The spin of four strongly repelling electrons on a six-site cluster with 10 bonds

The six sites have one orbital each, and the 10 bonds are 1–2–3–4–5–6, 1–4, 1–6, 2–4, 2–5 and 2–6. The Hamiltonian is H = −t Σ hᵢⱼ + U Σ nᵢ↑nᵢ↓, where hᵢⱼ = Σσ (c†ᵢσ cⱼσ + h.c.) hops along a bond. Here t = 1, so energies are in units of t.

This finite Hubbard model holds four electrons, and E(S) is its lowest energy with total spin S. Which spin does the ground state have at large U, and from which U on can that be proved?

Each U that suffices for the proof is rounded up, as are bounds marked ≤. Ratios come from the printed numbers.

The one-electron levels are −3.5141, −0.6694, 0, 0.5284, 1.4782 and 2.1769. The fully polarized state fills the lowest four, for an energy of −3.6551 at any U. Let T be the hopping, P project on states with no doubly occupied site, and Q = 1 − P. At U = ∞ only PTP is left.

S | multiplets in P | in Q | lowest of T | lowest of PTP
0 | 30 | 75 | −8.3670 | −4.2413
1 | 45 | 60 | −7.6976 | −4.3950
2 | 15 | 0 | −3.6551 | −3.6551

The triplet wins at U = ∞, and since that state feels no repulsion, its energy E* ≈ −4.3950 is an upper bound at every U. For another spin, let γ be the height of PTP above E*, and κ the depth of T below E*, so that Q(H − E*)Q ≥ U − κ. With B = QTP, the Schur complement shows that this spin lies above E* once U > κ + ‖B(PTP − E*)⁻¹B†‖, and more crudely once U > κ + ‖B‖²/γ. For S = 0 the crude value is about 3.9720 + 19.57/0.1537. Keeping all of QHQ gives the exact U at which the spin passes E*. Each value is rounded up and verified (0.01 s in all), and covers every larger U. S = 2 has no states in Q, and stays above E*.

S | κ | γ | ‖B‖² | U that suffices: crude | with the resolvent | with all of QHQ
0 | 3.9720 | 0.1537 | 19.57 | 132 | 105 | 98.2

So the ground state is a triplet for every U ≥ 98.2. The crude test asks for 1.34 times that, and the resolvent for 1.07 times. The triplet's own energy is lower at finite U, and an upper bound found at one U holds for all smaller U. Using it in place of E* extends the proof a step at a time.

from U | E(1) ≤ | first other spin to reach it | proved down to U
98.2 | −4.5365 | 0 | 49.9
49.9 | −4.6687 | 0 | 33.7
33.7 | −4.7928 | 0 | 25.5
25.5 | −4.9104 | 0 | 20.5
20.5 | −5.0226 | 0 | 17.1
17.1 | −5.1306 | 0 | 14.6
14.6 | −5.2361 | 0 | 12.7
12.7 | −5.3379 | 0 | 11.2

Together these prove S = 1 for all U ≥ 11.2, where we stop. Uncertified values of E(S) − E*, for the spins that depend on U, are:

U | S = 0 | S = 1
2 | −2.770 | −2.519
5 | −1.777 | −1.770
10 | −1.031 | −1.135
20 | −0.527 | −0.642
50 | −0.141 | −0.273
100 | 0.003 | −0.139
200 | 0.077 | −0.070

Other electron numbers N < 6 go the same way.

N | E* | other S | κ | γ | ‖B‖² | U with the resolvent | with all of QHQ
2 | −5.4882 (S = 0) | 1 | −1.3047 | 1.3047 | 0.00 | 0 | 0
3 | −5.4059 (S = 1/2) | 3/2 | −1.2224 | 1.2224 | 0.00 | 0 | 0
5 | −2.8525 (S = 1/2) | 3/2 | 4.3167 | 0.0266 | 16.01 | 593 | 588
5 | the same | 5/2 | −0.6756 | 0.6756 | 0.00 | 0 | 0